Using the spin of an open shell in a 2-RDM bound: 7 electrons in 6 orbitals of the radical C[NH]

The radical CH₄N (SMILES C[NH]). Bond lengths in Å: C–N 1.39; C–H4 1.10. We keep 7 electrons in 6 atom-centred combinations of ROHF/cc-pVDZ orbitals of the doublet, and freeze the other 10. They are 1 = sp(C→N), 2 = sp(N→C), 3 = sp(C→H4), 4 = s(H4), 5 = sp(N), 6 = p(N).

H = Σ h_pq E_pq + ½ Σ (pq|rs)(E_pq E_rs − δ_qr E_ps), where E_pq = a_p†a_q + b_p†b_q, and a and b annihilate up and down electrons. Our bounds are for this finite model, defined by these rounded integrals, with h_pq = h_qp, (pq|rs) = (qp|rs) = (rs|pq) and all others zero. Repulsion integrals under 5 were replaced by their mean field. All energies are in millihartree.
h11 = −3068, h22 = −3773, h33 = −2850, h44 = −2181, h55 = −3397, h66 = −3273, h12 = −537, h13 = −176, h14 = −78, h15 = −59, h16 = −22, h23 = 14, h24 = −41, h25 = −213, h26 = −29, h34 = −375, h35 = 61, h36 = −87, h45 = −11, h46 = 1, h56 = −8
(11|11) = 785, (11|22) = 541, (11|33) = 646, (11|44) = 371, (11|55) = 368, (11|66) = 406, (22|22) = 962, (22|33) = 397, (22|44) = 268, (22|55) = 641, (22|66) = 689, (33|33) = 797, (33|44) = 492, (33|55) = 291, (33|66) = 326, (44|44) = 796, (44|55) = 215, (44|66) = 240, (55|55) = 764, (55|66) = 615, (66|66) = 668
(12|12) = 17, (13|13) = 65, (14|14) = 6, (15|15) = 11, (16|16) = 5, (25|25) = 50, (26|26) = 70, (34|34) = 16, (56|56) = 76
(11|12) = 30, (11|13) = 25, (11|14) = 16, (11|15) = −45, (11|25) = 26, (11|34) = −23, (22|12) = 21, (22|13) = 24, (22|14) = 13, (22|23) = −25, (22|25) = 42, (22|34) = −10, (22|35) = −5, (22|46) = 5, (33|13) = 30, (33|15) = −39, (33|16) = 7, (33|23) = 12, (33|25) = 19, (33|26) = 7, (33|36) = −12, (33|45) = −5, (44|13) = 23, (44|14) = −21, (44|15) = −19, (44|16) = 8, (44|23) = 8, (44|25) = 8, (44|26) = 11, (44|34) = 30, (44|36) = −5, (44|45) = −9, (44|56) = 8, (55|12) = −11, (55|13) = 10, (55|14) = 11, (55|15) = 34, (55|23) = −17, (55|25) = 12, (55|34) = −6, (66|13) = 16, (66|14) = 11, (66|15) = 14, (66|23) = −17, (66|25) = 17, (66|34) = −5, (66|46) = 5
(12|13) = 6, (12|25) = 5, (13|14) = −6, (13|16) = 7, (13|26) = 14, (13|34) = 6, (13|35) = −7, (13|56) = 7, (15|25) = −6, (16|26) = 5, (16|56) = 7, (26|56) = 37

How cheaply can we narrow the window on the energy E of the lowest doublet, and how much comes from its spin alone? The variational 2-RDM (two-electron reduced density matrix) lower bound, or bootstrap, is a semidefinite program. Its unknowns are the one- and two-body moments (expectation values), and it minimizes ⟨H⟩ under conditions that the true state meets. The moments that it finds, the minimizer, need not be those of any state. They can be taken real, and averaged over spin rotations. For an open shell, averaging over rotations makes the program smaller but the bound weaker. We start with the sum rules ⟨N⟩ = 7, ⟨E_pq N⟩ = 7⟨E_pq⟩ and ⟨S²⟩ = ¾, and with ⟨O†O⟩ ≥ 0 for every O that removes two electrons (the P condition), adds two (Q) or moves one (G). Our plan from the start is to take the state with Sz = S in place of the average over rotations. In the first step we compare that with some cheap conditions, and then we set a target for the gap. At each later step we try further conditions, going on to larger ones, up to a limit, if none gains much. We shortlist them by their results, and from that list keep the cheapest that meets the target, or else the cheapest that gains at least half as much as the best.

For orbital 1, say, α1 = a1†a1, β1 = b1†b1, α1′ = 1 − α1, and S1 is its spin. A configuration lists the number of electrons in each orbital. The upper bound comes from a trial state, here the lowest doublet eigenvector, at −14343.800. Its main configurations, with their weights rounded down, are 111121 32.2%, 021121 15.4%, 112021 13.5%, 110221 8.9%, 201121 8.7%, 022021 7.2%. Numbers are computed in floating point unless they are called proved. Proved bounds are rounded outwards. Unproved energies and gains can be off by 1 in their last digit, as we round them so that they add up. Working uses the printed numbers, an expectation value given without working uses the unrounded moments, and a 0 may be a small number rounded.

Step 1. P, Q and G give −14349.938, which leaves a gap of 6.138. We show a few of the moments, rounded, in units of 10⁻⁴. We mostly pick ones that differ a lot from the trial state's, or that a test below depends on.
moment | meaning | trial state | minimizer
S1·S2 | spin correlation of sp(C→N) and sp(N→C) | −4242 | −4292
S1·S6 | spin correlation of sp(C→N) and p(N) | −252 | −450
S2·S6 | spin correlation of sp(N→C) and p(N) | 237 | 437
S3·S6 | spin correlation of sp(C→H4) and p(N) | −261 | −357
S4·S6 | spin correlation of s(H4) and p(N) | 242 | 342
E63 | an electron from sp(C→H4) to p(N) | 1748 | 1899
E31² | a pair from sp(C→N) to sp(C→H4) | −57 | −159
Against the trial state, the minimizer changes the terms of H that move no electrons by −6.91. Among the others, it saves most on moving an electron from sp(C→H4) to p(N) (−3.17).

In this step we search separately for inequalities that involve the total spin, and reserve up to two numbered tests for them, even if other kinds of test promise more. To find the other numbered tests, we scan thousands of simple inequalities and equations at the minimizer, and pick a few that it breaks, favouring short ones with a large estimated gain. For contrast, we sometimes add one that it meets.

(1) Let T = S3 + S4 + S5, the spin of sp(C→H4), s(H4) and sp(N), and R = S − T. They must couple to spin ½, so T·S = ½(S² + T² − R²) is 0 if T² = 0, and otherwise has these ranges: T² = ¾, −¼ to ¾; T² = 2, −½ to 1; T² = 15/4, −¾ to 5/4. So T² − T·S ≥ 0.
⟨T·R⟩ = ⟨S1·S3 + S2·S3 + S3·S6 + S1·S4 + S2·S4 + S4·S6 + S1·S5 + S2·S5 + S5·S6⟩ = 136 + (−134) + (−357) + (−138) + 137 + 342 + (−6) + 1 + 7 = −12
With T·S = T² + T·R, ⟨T² − T·S⟩ = ⟨−T·R⟩ = 12, so it holds. The trial state gives 30.

Erdahl's T2 condition is ⟨O†O + OO†⟩ ≥ 0 for any sum O of products of a creator followed by two annihilators. The three-body terms cancel.
(2) This tests the spins and occupations of sp(C→N), sp(N→C) and p(N) with the T2 operators u = b2†a1a2 and v = b6†a1a6, writing (u,v) for ⟨u†v + vu†⟩.
(u,u) = ⟨α1α2β2′ + α1′α2′β2⟩ = ⟨β2 + α1α2 − α1β2 − α2β2⟩ = 5590 + 8 − 2869 − 2725 = 4
(v,v) = ⟨α1α6β6′ + α1′α6′β6⟩ = ⟨β6 + α1α6 − α1β6 − α6β6⟩ = 5066 + 2118 − 2418 − 254 = 4512
(u,v) = ⟨−a2†b6†b2a6⟩ = 291
For O = 17u − v, (O,O) = 289(4) + 4512 − 34(291) = −4226, which is impossible. The trial state gives 3695.

T1 is like T2, but for products of three annihilators. Braces limit O to some orbitals. Three sets in braces give the orbitals for each of O's three factors. Doublet or quartet limits O to that spin.
A condition's cost is its number of Lagrange multipliers: one for an equation or inequality, and r(r + 1)/2 for each spin block with r rows, which makes 2034 for P, Q and G. Its least eigenvalue is that of its matrix at the current minimizer, in the moments' units, with a row for each distinct product of operators. Its gain is the rise in the bound when we add it and solve again.
Instead of averaging over rotations, we can take the member |ψ⟩ of the multiplet with Sz = S. Its up and down moments are then separate unknowns, the sum rules say that N↑ − 4, N↓ − 3 and S₊ = Σ a_p†b_p annihilate it, and each block has one change in Sz instead of one spin.
To search for good orbitals for a type of condition, we estimate the gains of many choices, solve with up to three of the most promising, and list the best. Other candidates may just take the orbitals of a numbered test. In all we solve with 13 conditions, and list 8.
condition | cost | least eigenvalue | gain
(1) alone | 1 | – | 0.000
(2) with any coefficients | 3 | −15 | 0.362
T2 on {1,2} | 39 | 0.88 | 0.000
T2 on {2,6}†{1}{2,6} | 46 | −32 | 0.638
doublet T2 on {1,2,5}†{6}{1,2} | 78 | −51 | 0.823
T1 on {1,2,3,4,6} | 875 | −37 | 1.580
T2 on {1,2,4,6}†{1,2}{1,5,6} | 1200 | −52 | 1.358
P, Q and G for Sz = S | 5772 | – | 3.824
Taking Sz = S gains most in this table, but we put a low cap on the others' cost. Adding all of T1 instead would gain 4.270 at a cost of 2695. As planned, we take Sz = S from now on, and the gap falls to 2.314. We set a target of 0.15.

Step 2.
moment | meaning | trial state | minimizer
α4 − β4 | spin density of s(H4) | 515 | 545
α6 − β6 | spin density of p(N) | 9657 | 9615
S1·S3 | spin correlation of sp(C→N) and sp(C→H4) | 88 | 131
S2·S4 | spin correlation of sp(N→C) and s(H4) | 92 | 134
E63 | an electron from sp(C→H4) to p(N) | 1748 | 1796

(3) In a doublet, the spins of sp(C→N) and sp(N→C) are correlated equally along every axis, since 3 S1z S2z − S1·S2 has spin 2, which can't couple ½ to ½.
⟨3 S1z S2z − S1·S2⟩ = ⟨½ α1α2 − ½ β1α2 − ½ α1β2 + a1†b2†b1a2 + ½ β1β2⟩ = ½(24) − ½(3032) − ½(2674) + 2836 + ½(5) = −2.5, which is impossible.

We can ask that a few orbitals have a positive reduced density matrix, with only the electron numbers and spins that the other orbitals can complete. Its higher moments are new unknowns, shared with any other condition on those orbitals. Spin-resolved P, Q and G count only the part of O|ψ⟩ whose spin equals its Sz = M ≥ 0. With O′ = [S₊, O] and O″ = [S₊, O′], its squared norm is ⟨O†O⟩ − ⟨O′†O′⟩/(2M + 2) + ⟨O″†O″⟩/(2(2M + 2)(2M + 3)). The quadrupole sum rules say that all two-body operators of spin 2 have zero expectation in a doublet.
We solve with 14 conditions, and list 9.
condition | cost | least eigenvalue | gain
T2 on {1,2} | 116 | 5.1 | 0.000
quadrupole sum rules | 120 | – | 0.268
density matrix of {3,4,6} | 218 | – | 0.317
T2 on {1,2}†{3,6}{3,4,6} | 548 | −12 | 0.176
T1 on {1,2,4,5} | 620 | −6.1 | 0.207
spin-resolved Q | 786 | −8.7 | 0.066
spin-resolved P | 786 | −5.8 | 0.028
T1 on {3}{1,3,4}{1,2,4,5,6} | 868 | −16 | 0.514
spin-resolved G | 3294 | −13 | 0.420
We keep the quadrupole sum rules, and the gap falls to 2.046.

Step 3.
moment | meaning | trial state | minimizer
α4 − β4 | spin density of s(H4) | 515 | 546
α6 − β6 | spin density of p(N) | 9657 | 9623
S1·S3 | spin correlation of sp(C→N) and sp(C→H4) | 88 | 131
S2·S4 | spin correlation of sp(N→C) and s(H4) | 92 | 136
E63 | an electron from sp(C→H4) to p(N) | 1748 | 1785

We solve with 14 conditions, and list 9.
condition | cost | least eigenvalue | gain
T1 on {3,4,6} | 92 | −6.1 | 0.051
T2 on {1,2} | 116 | 3.8 | 0.000
density matrix of {3,4,6} | 218 | – | 0.329
T2 on {1,2}†{3,6}{3,4,6} | 548 | −12 | 0.199
spin-resolved P | 786 | −2.9 | 0.015
spin-resolved Q | 786 | −5.1 | 0.058
T1 on {3}{1,3,4}{1,2,4,5,6} | 868 | −17 | 0.477
T1 on {3,4}{1,3,4}{2,3,4,6} | 926 | −20 | 0.441
spin-resolved G | 3294 | −5.6 | 0.308
We keep the density matrix of {3,4,6}, and the gap falls to 1.717.

Step 4. The unit is now 10⁻⁵.
moment | meaning | trial state | minimizer
α4 − β4 | spin density of s(H4) | 5149 | 5326
α6 − β6 | spin density of p(N) | 96566 | 96328
S1·S3 | spin correlation of sp(C→N) and sp(C→H4) | 881 | 1343
S2·S4 | spin correlation of sp(N→C) and s(H4) | 923 | 1341
E63 | an electron from sp(C→H4) to p(N) | 17479 | 17687
Against the trial state, the minimizer changes the terms of H that move no electrons by −2.04. Among the others, it saves most on moving an electron from sp(C→H4) to p(N) (−0.47), then an electron from sp(N) to sp(N→C) (−0.31), then a pair from sp(C→N) to sp(C→H4) (−0.28).

(4) X = β1 + β2 − α6 takes integer values, so X(X − 1) ≥ 0.
⟨½X(X − 1)⟩ = ⟨α6 + β1β2 − β1α6 − β2α6⟩ = 98594 + 67 − 45274 − 53375 = 12, so it holds. The trial state gives 32.

T2′ extends T2 by letting each of its two squares add its own single annihilators, on any of the same orbitals, to O.
We solve with 24 conditions, and list 12. From a long list like this one we also drop some at random, but never the best of all.
condition | cost | least eigenvalue | gain
(4) alone | 1 | – | 0.000
T2 on {1,2} | 116 | 36 | 0.000
density matrix of {1,2,3} | 218 | – | 0.200
T1 on {1,2,3,4} | 620 | −79 | 0.177
spin-resolved P | 786 | −21 | 0.010
spin-resolved Q | 786 | −21 | 0.036
T2 on {1,3,4,6}†{2}{1,2,5} | 884 | −43 | 0.017
T1 on {3,4}{1,3,4}{2,3,4,5} | 926 | −83 | 0.214
T2 on {1,2,3} | 1422 | −23 | 0.008
T2′ on {1,2,3} | 1896 | −27 | 0.024
T1 on {1,2,3,4,5} | 2660 | −109 | 0.601
spin-resolved G | 3294 | −45 | 0.197
We keep T1 on {1,2,3,4,5}, and the gap falls to 1.116.

Step 5. The unit is now 10⁻⁴.
moment | meaning | trial state | minimizer
α3 − β3 | spin density of sp(C→H4) | −204 | −231
α4 − β4 | spin density of s(H4) | 515 | 550
S1·S3 | spin correlation of sp(C→N) and sp(C→H4) | 88 | 114
S2·S3 | spin correlation of sp(N→C) and sp(C→H4) | −91 | −117
E63 | an electron from sp(C→H4) to p(N) | 1748 | 1777

We solve with 10 conditions, and list 7.
condition | cost | least eigenvalue | gain
density matrix of {1,2,3} | 218 | – | 0.059
spin-resolved Q | 786 | −1.1 | 0.040
spin-resolved P | 786 | −1.4 | 0.005
T1 on {3,4}{1,3,4}{2,3,4,5} | 926 | 0.17 | 0.000
T2 on {1,2}†{3,4,5}{3,4,6} | 1796 | −6.9 | 0.072
spin-resolved G | 3294 | −2.7 | 0.136
T1 on {1,3,6}{1,3,4,5}{1,2,3,4,6} | 5930 | −13 | 0.590
The last addition has cut the gain of T1 on {3,4}{1,3,4}{2,3,4,5} from 0.214 to 0.000. We keep T1 on {1,3,6}{1,3,4,5}{1,2,3,4,6}, and the gap falls to 0.526.

Step 6.
moment | meaning | trial state | minimizer
α3 − β3 | spin density of sp(C→H4) | −204 | −221
α4 − β4 | spin density of s(H4) | 515 | 541
S3·S6 | spin correlation of sp(C→H4) and p(N) | −261 | −280
S4·S6 | spin correlation of s(H4) and p(N) | 242 | 255
E63 | an electron from sp(C→H4) to p(N) | 1748 | 1765

We solve with 9 conditions, and list 7.
condition | cost | least eigenvalue | gain
spin-resolved P | 786 | −0.43 | 0.002
spin-resolved Q | 786 | −0.87 | 0.024
T1 on {3,4}{3,4,6}{1,2,3,4,5} | 1750 | −1.6 | 0.014
T1 on {1,2,3,5,6} | 2660 | −1.3 | 0.017
spin-resolved G | 3294 | −1.5 | 0.054
all of T1 | 8610 | −3.3 | 0.221
T2′ on {1,2,3,4,5,6}†{1,2}{1,2,5,6} | 14040 | −3.5 | 0.045
We keep all of T1, and the gap falls to 0.305.

We stop here, at our limit of six steps.

The bound falls short of the target. All three spin-resolved conditions and the quadrupole sum rules, in place of our additions, would leave 1.703. Leaving out each addition in turn would lose 0.039, 0.000, 0.000, 0.000 and 0.221. For comparison, P, Q and G for Sz = S would leave 0.345 with all of T1 at a cost of 8610, or 0.015 with all of T2′ at a cost of 109632.

For the conditions that we kept, the Lagrange multipliers write H as a constant plus terms with nonnegative expectation values (a sum-of-squares certificate, too long to print). Rounding them and the trial state, checking in exact arithmetic and rounding the result outwards proves −14344.105 ≤ E ≤ −14343.799.
Evaluating the certificate in the trial state shows where the remaining gap is, rounded so as to add up: 0.004 in P, 0.041 in Q, 0.112 in G, 0.003 in the density matrix of {3,4,6} and 0.145 in all of T1. The other conditions have under 0.001 each.